Lowest level of a polyomino of 14 squares with repulsive walls

· · A · ·
B C D E ·
F G H I J
K L M N ·

In the union of these 14 unit squares, a particle has the energy ∫|∇ψ|² + ∮αψ², so that ∂ψ/∂n + αψ = 0 on the boundary. Here α = 1 on every wall. Bound the lowest eigenvalue λ, in the continuum. Where is the coarse lower bound's slack?

Bounds are rounded outwards (lower ones down, upper ones up). Gaps come from the printed bounds.

A constant ψ gives λ ≤ (1×18)/14 = 9/7. Along a straight run of squares, the energy per unit probability is at least the lowest level of an interval with the same length and end coefficients.

direction | runs | length | α at the ends | level ≥
along x | A | 1 | 1, 1 | 1.7070
along x | BCDE, KLMN | 4 | 1, 1 | 0.2899
along x | FGHIJ | 5 | 1, 1 | 0.2087
along y | ADHM | 4 | 1, 1 | 0.2899
along y | BFK, CGL, EIN | 3 | 1, 1 | 0.4340
along y | J | 1 | 1, 1 | 1.7070

No square's two runs are cheaper than H's, so slicing gives λ ≥ 0.4986.

From above, try a piecewise bilinear ψ with these corner values:

 ·  ·  3  4  ·  ·
 6 10 11 10  5  ·
10 17 20 17  9  3
10 17 20 17  9  3
 6 10 12 10  5  ·

Summed over A to N, ∫|∇ψ|² = (298 + 372 + 412 + 412 + 444 + 294 + 54 + 54 + 384 + 216 + 372 + 376 + 376 + 444)/6 = 2254/3 and ∫ψ² = (1912 + 4344 + 7774 + 7774 + 4002 + 6708 + 12348 + 12348 + 6276 + 1404 + 4344 + 8020 + 8020 + 4002)/36 = 22319/9. The integral of ψ² is 3412/3 where α = 1. So λ ≤ 16998/22319 ≤ 0.7616.

Hersch's method gives each shared edge its own number p, and adds p∫ψ² over that edge to the energy on one side and −p∫ψ² on the other, which changes nothing in total. Each square then separates into intervals with these Robin coefficients at their ends (α at walls), and λ is at least the lowest square's level. The table gives each interval's two coefficients and its ground state, with rounded constants and coordinates measured within the square, and adds up the exact levels, each rounded down.

square | x ends: ground state | y ends: ground state | level ≥
A | (1, 1): cos(1.31x − 0.65) | (−0.993, 1): sinh(0.992(1−y) + 2.8) | 1.7070 − 0.9839 = 0.7231
B | (1, −0.322): sin(0.538x + 0.49) | (−0.225, 1): sin(0.659(1−y) + 0.58) | 0.2893 + 0.4343 = 0.7236
C | (0.322, −0.002): cos(0.537x − 0.54) | (−0.224, 1): sin(0.660(1−y) + 0.58) | 0.2880 + 0.4358 = 0.7238
D | (0.002, 0.322): cos(0.541x − 0.0037) | (−0.225, 0.993): sin(0.656(1−y) + 0.58) | 0.2924 + 0.4309 = 0.7233
E | (−0.322, 1): sin(0.538(1−x) + 0.49) | (−0.225, 1): sin(0.659(1−y) + 0.58) | 0.2893 + 0.4343 = 0.7236
F | (1, −0.321): sin(0.539x + 0.49) | (0.225, 0.225): cos(0.658y − 0.33) | 0.2908 + 0.4336 = 0.7244
G | (0.321, 0): cos(0.538(1−x)) | (0.226, 0.224): cos(0.658y − 0.33) | 0.2894 + 0.4336 = 0.7230
H | (0, 0.321): cos(0.538x) | (0.225, 0.225): cos(0.658y − 0.33) | 0.2894 + 0.4336 = 0.7230
I | (−0.321, 0.993): sin(0.536(1−x) + 0.50) | (0.227, 0.225): cos(0.660y − 0.33) | 0.2875 + 0.4354 = 0.7229
J | (−0.993, 1): sinh(0.992(1−x) + 2.8) | (1, 1): cos(1.31y − 0.65) | −0.9839 + 1.7070 = 0.7231
K | (1, −0.322): sin(0.538x + 0.49) | (1, −0.225): sin(0.659y + 0.58) | 0.2893 + 0.4343 = 0.7236
L | (0.322, 0): cos(0.539(1−x)) | (1, −0.226): sin(0.658y + 0.58) | 0.2902 + 0.4329 = 0.7231
M | (0, 0.32): cos(0.537x) | (1, −0.225): sin(0.659y + 0.58) | 0.2886 + 0.4343 = 0.7229
N | (−0.32, 1): sin(0.541(1−x) + 0.50) | (1, −0.227): sin(0.657y + 0.58) | 0.2923 + 0.4314 = 0.7237

Hence λ ≥ 0.7229, set by I and M. Subdividing tightens this. Each row below uses the optimal p on its grid for the lower bound, and Rayleigh–Ritz with piecewise biquadratic functions for the upper one. Graded parts grow as 1:3:5:… from both ends.

parts per side | numbers p | functions | lower | upper | gap/upper | time
1 | 19 | 75 | 0.7233 | 0.7251 | 0.25% | 8 ms
2 equal | 94 | 261 | 0.7234 | 0.7247 | 0.18% | 20 ms
4 graded | 412 | 969 | 0.72416 | 0.72445 | 0.040% | 40 ms
8 graded | 1720 | 3729 | 0.724339 | 0.724414 | 0.010% | 0.1 s
16 graded | 7024 | 14625 | 0.724389 | 0.724409 | 0.0028% | 0.8 s

With undivided squares, the best p makes all 14 levels equal, and their Lagrange multipliers act as probabilities. On the best trial state the 14 inequalities have a total slack of 0.724409 − 0.7233 ≈ 0.0011. The shares, uncertified, are:

square | multiplier | trial probability | slack
H, G (each) | 13.9% | 13.9% | <0.1%
D | 8.9% | 8.9% | 19.7%
M, L (each) | 8.9% | 8.9% | <0.1%
C | 8.9% | 8.8% | 4.1%
I | 7.3% | 7.3% | 10.5%
F | 7.3% | 7.3% | <0.1%
E | 4.7% | 4.7% | 1.4%
K | 4.7% | 4.7% | <0.1%
N | 4.7% | 4.7% | 1.0%
B | 4.7% | 4.6% | <0.1%
A | 1.9% | 1.9% | 42.6%
J | 1.5% | 1.5% | 20.7%
sum as rounded | 100.2% | 100.0% | 100.0%